An off-centre donor in a flat parabolic wire and a perpendicular magnetic field

The confinement has ω_x = 4, and B = 1 lies along z. In effective atomic units and without spin, H = ½(p + A)² + 8(x − 1)² − 1/r, with A = (0, x). Enclose E, the lowest level, in the 2D continuum.

Bounds, including intermediate ones, are rounded outwards (lower ones down, upper ones up). Gaps and percentages come from the printed numbers.

Expanded, H = H₀ − 1/r with H₀ = ½p² + 8.5x² − 16x + x p_y + 8. Its normal modes have Ω⁴ − 17Ω² = 0, or Ω = 0 and 4.123. So its spectrum starts at E₀ ≈ 2.062.

By the diamagnetic inequality, 0.425(p + A)² − 1/r ≥ −2/0.85. The rest of H is at least 0.7782, so E ≥ −1.5748. Giving 0.3p² to the attraction puts its level n = 1/2 at −2/0.6. Then H₀ − 0.3p² has Ω⁴ − 6.8Ω² = 0, or Ω = 0 and 2.6077; and a classical minimum of −24/29, so it's at least 0.4762. Together, E ≥ −2.8572. From above, the trial function e^(−λr) with n, m = 1/2, 0 has ⟨H⟩ = 0.5λ² − 2λ + 8 + 6.375/λ², and λ = 2.7 gives E ≤ 7.1195.

To prove E ≥ ε, show that H − ε has no negative eigenvalue. For a share t of the kinetic energy, write H − ε = [t(p² + λ²)/2 − 1/r] + W. The bracket is diagonal in the Sturmians, which are Coulomb functions with the common exponent λ and ⟨1/r⟩ = 1. Its entries are tλn − 1, with n = radial nodes + |m| + ½, so only the first few are negative. If W ≥ 0, then W ≥ WP(PWP)⁻¹PW for any projector P (Aronszajn), and with P on a few Sturmians that leaves a finite matrix. For one function φ, with w = ⟨s, Wφ⟩ on each Sturmian s, the determinant changes sign, so that one negative eigenvalue is lifted, if ⟨φ, Wφ⟩ + Σw²/(tλn − 1) < 0. Sturmians left out of a table have w = 0.

Take t = 0.21, λ = 4 and ε = 0. Then H₀ − 0.105p² has Ω⁴ − 13.43Ω² = 0, or Ω = 0 and 3.6647; and a classical minimum of −168/1243, so it's at least 1.6971. That is at least ε + tλ²/2 = 1.68, so W ≥ 0. For the single Sturmian φ with n, m = 1/2, 0,
  Wφ = [1.58/r + 8.5x² − 16x + x p_y]φ.
The table has each operator's element between s and φ at λ = 1. By scaling, w is their sum with the weights 0, 8.5/4³ ≈ 0.13281, −16/4² = −1 and 1/4 = 0.25, plus 1.58 for s = φ.
s (n, m) | overlap | x² | x | x p_y | w | tλn − 1 | w²/(tλn − 1)
1/2, 0 | 1/2 | 3/8 | 0 | 0 | 1.630 | −0.58 | −4.581
3/2, 0 | −1/2 | −9/8 | 0 | 0 | −0.1494 | 0.26 | 0.08585
3/2, 1 | 0 | 0 | 3√2/8 | 0 | −0.5303 | 0.26 | 1.082
3/2, −1 | 0 | 0 | 3√2/8 | 0 | −0.5303 | 0.26 | 1.082
5/2, 0 | 0 | 9/8 | 0 | 0 | 0.1494 | 1.1 | 0.02029
5/2, 1 | 0 | 0 | −√6/8 | 0 | 0.3062 | 1.1 | 0.08523
5/2, −1 | 0 | 0 | −√6/8 | 0 | 0.3062 | 1.1 | 0.08523
5/2, 2 | 0 | 5√6/16 | 0 | √6/8 | 0.1782 | 1.1 | 0.02887
5/2, −2 | 0 | 5√6/16 | 0 | −√6/8 | 0.02511 | 1.1 | 5.7e-4
7/2, 0 | 0 | −3/8 | 0 | 0 | −0.04980 | 1.94 | 0.0013
7/2, 2 | 0 | −√30/16 | 0 | 0 | −0.04546 | 1.94 | 0.0011
7/2, −2 | 0 | −√30/16 | 0 | 0 | −0.04546 | 1.94 | 0.0011
The last column and ⟨φ, Wφ⟩ = 1.630 add up to −0.48 < 0. That lifts the bracket's only negative entry, so E ≥ 0.

Now P takes all Sturmians with n ≤ N. The upper bound is Rayleigh–Ritz's in the same shells, with its own λ, and both are checked in interval arithmetic.
N | functions | λ | t | lower | upper | gap/binding | seconds, given λ
1/2 | 1 | 4 | 0.21 | 0.0 | 7.2 | 9.0 | 0.01
3/2 | 4 | 3.5 | 0.15 | 0.89 | 3.0 | 2.7 | 0.01
5/2 | 9 | 3.5 | 0.125 | 1.07 | 2.00 | 1.2 | 0.02
9/2 | 25 | 3.5 | 0.115 | 1.15 | 1.50 | 0.44 | 0.02
13/2 | 49 | 3.5 | 0.111 | 1.196 | 1.323 | 0.16 | 0.03
19/2 | 100 | 5 | 0.058 | 1.238 | 1.277 | 0.049 | 0.03
27/2 | 196 | 6 | 0.041 | 1.2594 | 1.2669 | 0.0094 | 0.09
39/2 | 400 | 5 | 0.056 | 1.26501 | 1.26555 | 6.8e-4 | 0.3
51/2 | 676 | 6 | 0.0406 | 1.265427 | 1.265477 | 6.3e-5 | 2
With E₀ ≈ 2.0615528, the binding energy obeys 0.796075 ≤ E₀ − E ≤ 0.796126, and relative gaps use its lower end. The earlier lower bounds fall short of the best upper one by 357% (diamagnetic inequality), 518% (shared kinetic energy) and 159% (one-function projection).

Perturbation theory from −2 adds 9.59375 at first order, and −2.805 (|m| = 0), −21 (|m| = 1) and −1.546 (|m| = 2) at second order. Its total, −17.8, is below the best lower bound by 2390% of the binding energy.

Keeping only the lowest angular momenta, at N = 27/2 and the same λ, with t searched afresh:
max abs(m) | its weight in ψ at N = 51/2 (uncertified) | lower | upper
0 | 0.2776 | −0.3 | 7.0
1 | 0.4330 | 0.69 | 2.5
2 | 0.2260 | 1.02 | 1.64
3 | 0.0396 | 1.14 | 1.37
4 | 0.0075 | 1.209 | 1.335

The best Ritz function's moments (uncertified), with the first trial's in brackets, are ⟨1/r⟩ ≈ 1.04 (5.40), ⟨x²⟩ ≈ 0.998 (0.103), ⟨y²⟩ ≈ 0.841 (0.103), ⟨x⟩ ≈ 0.929 (0) and ⟨L_z⟩ ≈ −0.774 (0).

Varying the offset, which leaves E₀ the same:
offset | binding at least | at most
0.1 | 3.14403 | 3.14411
0.6 | 1.76661 | 1.76663
1 | 0.79607 | 0.79613
1.3 | 0.5792 | 0.5823

The lowest level of H + gx is concave in g, and its slope is the mean ⟨x⟩. So the chords between lower bounds at ±g and E ≤ 1.265477 enclose that mean.
g | lower at g | lower at −g | mean ≥ | ≤
5 | 4.817694 | −4.294203 | 0.71 | 1.12
0.5 | 1.719868 | 0.791104 | 0.908 | 0.949
0.05 | 1.311776 | 1.218876 | 0.9259 | 0.9321